Lower bounds from smaller clusters, for p p π⁻ π⁻ π⁻

Five point charges move in continuous three-dimensional space, with H = Σ pᵢ²/2mᵢ + Σᵢ<ⱼ qᵢqⱼ/rᵢⱼ and ħ = 1. Particles 1 to 5 are p, p, π⁻, π⁻, π⁻, with charges +1, +1, −1, −1, −1 and masses 8.88, 8.88, 1.321, 1.321, 1.321 in muon masses, so that energies are in muonic hartree. Only Coulomb forces act, and nothing decays. E is the bottom of the spectrum, at zero total momentum. No exclusion principle is imposed, as if identical particles were bosons or all had different internal states. Labels such as 13 name groups of particles. Bound E by splitting H.

Bounds are rounded outwards (lower ones down, upper ones up). Gaps, and percentages of them, come from the printed numbers.

If H is split into pieces, E is at least the sum of their ground energies. An attraction −g/r with kinetic energy νk²/2, where the momentum k is conjugate to the separation, has the ground energy −g²/(2ν). An isolated pair has ν = 1/mᵢ + 1/mⱼ:
attracting pairs | g | ν | energy alone
13, 14, 15, 23, 24, 25 | 1 | 1/8.88 + 1/1.321 | −0.5750

Drop the repulsions (12, 34, 35, 45) and divide each particle's kinetic energy equally among its attractions. Rounded down, the pairs get ν₁₃ = ν₁₄ = ν₁₅ = ν₂₃ = ν₂₄ = ν₂₅ = 0.4160, so E ≥ −½[6 × 1/0.4160] ≥ −7.2116. Tuning the shares was found to gain under 1%.

At zero total momentum p₁ can be eliminated, and any combination Σcₙpₙ with cⱼ − cᵢ = 1 (and c₁ = 0) is conjugate to the separation of i and j. A semidefinite program picks
k₁₃ = 0.26p₂ + p₃ + 0.16p₄ + 0.16p₅, ν₁₃ = 0.535
k₁₄ = 0.26p₂ + 0.16p₃ + p₄ + 0.16p₅, ν₁₄ = 0.535
k₁₅ = 0.26p₂ + 0.16p₃ + 0.16p₄ + p₅, ν₁₅ = 0.535
k₂₃ = −0.26p₂ + 0.74p₃ − 0.1p₄ − 0.1p₅, ν₂₃ = 0.535
k₂₄ = −0.26p₂ − 0.1p₃ + 0.74p₄ − 0.1p₅, ν₂₄ = 0.535
k₂₅ = −0.26p₂ − 0.1p₃ − 0.1p₄ + 0.74p₅, ν₂₅ = 0.535
To three decimals, Σνk² is 0.217p₂² + 0.866p₃² + 0.866p₄² + 0.866p₅² + 0.217p₂·p₃ + 0.217p₂·p₄ + 0.217p₂·p₅ + 0.222p₃·p₄ + 0.222p₃·p₅ + 0.222p₄·p₅, and twice the kinetic energy is 0.225p₂² + 0.87p₃² + 0.87p₄² + 0.87p₅² + 0.225p₂·p₃ + 0.225p₂·p₄ + 0.225p₂·p₅ + 0.225p₃·p₄ + 0.225p₃·p₅ + 0.225p₄·p₅. Unrounded, the latter minus the former is positive semidefinite. So E ≥ −½[6 × 1/0.535] ≥ −5.6075.

A triple can also keep part of a repulsion. Each takes a positive part of the kinetic form, which fixes its three ν (rounded here, with their shares of the isolated values; the rest of each is spent in triples that lack that pair). Its energy is at least inf (hφ)/φ for its Hamiltonian h and any φ > 0 (Barta). Here log φ is a polynomial of 255 terms in compactified distances, and Bernstein expansions verify the infimum. With optimized shares:
134 (and likewise 135, 145, 234, 235, 245): potential −0.365/r₁₃ − 0.365/r₁₄ + 0.5/r₃₄, with ν₁₃ = 0.2221 (26%), ν₁₄ = 0.2221 (26%), ν₃₄ = 0.0383 (2.5%). Its pair 13 alone would have −0.2999, and the triple is above −0.30426.
123 (and likewise 124, 125): potential −0.27/r₁₃ − 0.27/r₂₃ + (1/3)/r₁₂, with ν₁₃ = 0.2198 (25%), ν₂₃ = 0.2198 (25%), ν₁₂ < 0.0001. Its pair 13 alone would have −0.1658, and the triple is above −0.16642.
So E ≥ −6 × 0.30426 − 3 × 0.16642 ≥ −2.3249.

From above, 300 correlated Gaussians give E ≤ −1.3278, in ball arithmetic. Relative to that energy:
pieces | E ≥ | gap | seconds
pairs, equal shares | −7.2116 | 443% | –
pairs, mixed momenta | −5.6075 | 322% | 0.03
triples | −2.3249 | 75% | 53
Thus −2.3249 ≤ E ≤ −1.3278, from the row for triples. Triples close 77% of the gap that pairs leave.

The rest is uncertified. The triples' own trial energies add up to −2.2970, so up to about 2.8% of their gap comes from bounding them, and the rest from the splitting. With the repulsions dropped, the best triples would give about −5.33. In the Gaussian state the repulsion is 0.646 (12) and 1.41 (34, 35, 45), or 48% of the pairs' gap of 4.2797. Each triple's mean in that state exceeds its bound. The last column is the loss, relative to |E|, of the best splitting without that triple and its copies.
triple | mean | excess, over all copies | loss without it
134 (×6) | −0.17109 | 0.79902 | 101%
123 (×3) | −0.10043 | 0.19797 | 37%

The relaxations' optimal ⟨1/r⟩, beside the Gaussian state's:
pairs | coupling | pairs' optimum | triples' optimum | Gaussians
12 | +1 | dropped | 0.34 | 0.646
13, 14, 15, 23, 24, 25 | −1 | 1.87 | 0.82 | 0.785
34, 35, 45 | +1 | dropped | under 0.004 | 0.470